Testing the largest local energy for a quadratic-plus-quartic potential on the line

(a) A particle on the line has H = −d²/dx² + V with V = x⁴ + x²/2 (ħ²/2m = 1). E₀ is its lowest energy among odd states. Writing ψ = xf(|x|) makes f a radial function in 3 dimensions, with ∇²f = f″ + 2f′/x and weight x². Below, x stands for |x|. Let φ > 0 stand for f and have −φ′/φ = W, where W = −3x². Prove or refute the claim E₀ ≤ sup Hφ/φ.
(b) As in (a), with V = x⁴ + 9x² and W = −3x² − x/2.

Bounds are rounded outwards (lower ones down, upper ones up). Gaps and percentages come from the rounded numbers as printed.

(a) The local energy is U = Hφ/φ = V + div W − W², where div W = W′ + 2W/x. Here
  div W = −12x and W² = 9x⁴
  U = −8x⁴ + x²/2 − 12x
  −U = x(x − 1)²(8x + 12) + 4x³ + 31x²/2 ≥ 0
so sup U ≤ 0. That would bound E₀ if φ were a trial state, but it is not normalizable.

The other half of Barta's inequality, E₀ ≥ inf U, holds for any other W too, and needs no decay. With W = ax, U = x⁴ + (1/2 − a²)x² + 3a, and inf U is largest near a = 1.56. For W = 3x/2,
  div W = 9/2 and W² = 9x²/4
  U = x⁴ − 7x²/4 + 9/2
  U − 239/64 = x⁴ − 7x²/4 + 49/64 = (x² − 7/8)² ≥ 0
so E₀ ≥ 239/64 > 3.73. That exceeds 0, so the claim is false.

Upper bound. The state f = e^(−ax²/2) has ⟨xⁿ⁺²⟩/⟨xⁿ⟩ = (n + 3)/(2a), and kinetic energy 3a/2. So ⟨H⟩ = 3a/2 + 15/(4a²) + 3/(4a), which has a minimum near a = 1.81, and a = 2 gives E₀ ≤ 3 + 15/16 + 3/8 = 69/16 < 4.32.

So 3.73 ≤ E₀ ≤ 4.32, a gap of 14% of the height above the bottom of the well. Numerically (uncertified) E₀ ≈ 4.237. On the same scale the lower bound misses it by 12%, and the upper by 2.0%.

(b) Here
  div W = −12x − 3/2 and W² = 9x⁴ + 3x³ + x²/4
  U = −8x⁴ − 3x³ + 35x²/4 − 12x − 3/2
  −3/2 − U = 8x⁴ + 3x³ − 35x²/4 + 12x = x(x − 1)²(8x + 12) + 7x³ + 29x²/4 ≥ 0
so sup U ≤ −3/2 = −1.5. That would bound E₀ if φ were a trial state, but it is not normalizable.

With W = ax, U = x⁴ + (9 − a²)x² + 3a, and inf U is largest near a = 3.15. For W = 16x/5,
  div W = 48/5 and W² = 256x²/25
  U = x⁴ − 31x²/25 + 48/5
  U − 46/5 = x⁴ − 31x²/25 + 2/5 = (x² − 31/50)² + 39/2500 ≥ 0
so E₀ ≥ 46/5 = 9.2. That exceeds −3/2, so the claim is false.

Upper bound. The state f = e^(−ax²/2) has ⟨xⁿ⁺²⟩/⟨xⁿ⟩ = (n + 3)/(2a), and kinetic energy 3a/2. So ⟨H⟩ = 3a/2 + 15/(4a²) + 27/(2a), which has a minimum near a = 3.25, and a = 3 gives E₀ ≤ 9/2 + 5/12 + 9/2 = 113/12 < 9.417.

So 9.200 ≤ E₀ ≤ 9.417, a gap of 2.3% of the height above the bottom of the well. Numerically (uncertified) E₀ ≈ 9.3814. On the same scale the lower bound misses it by 1.9%, and the upper by 0.38%.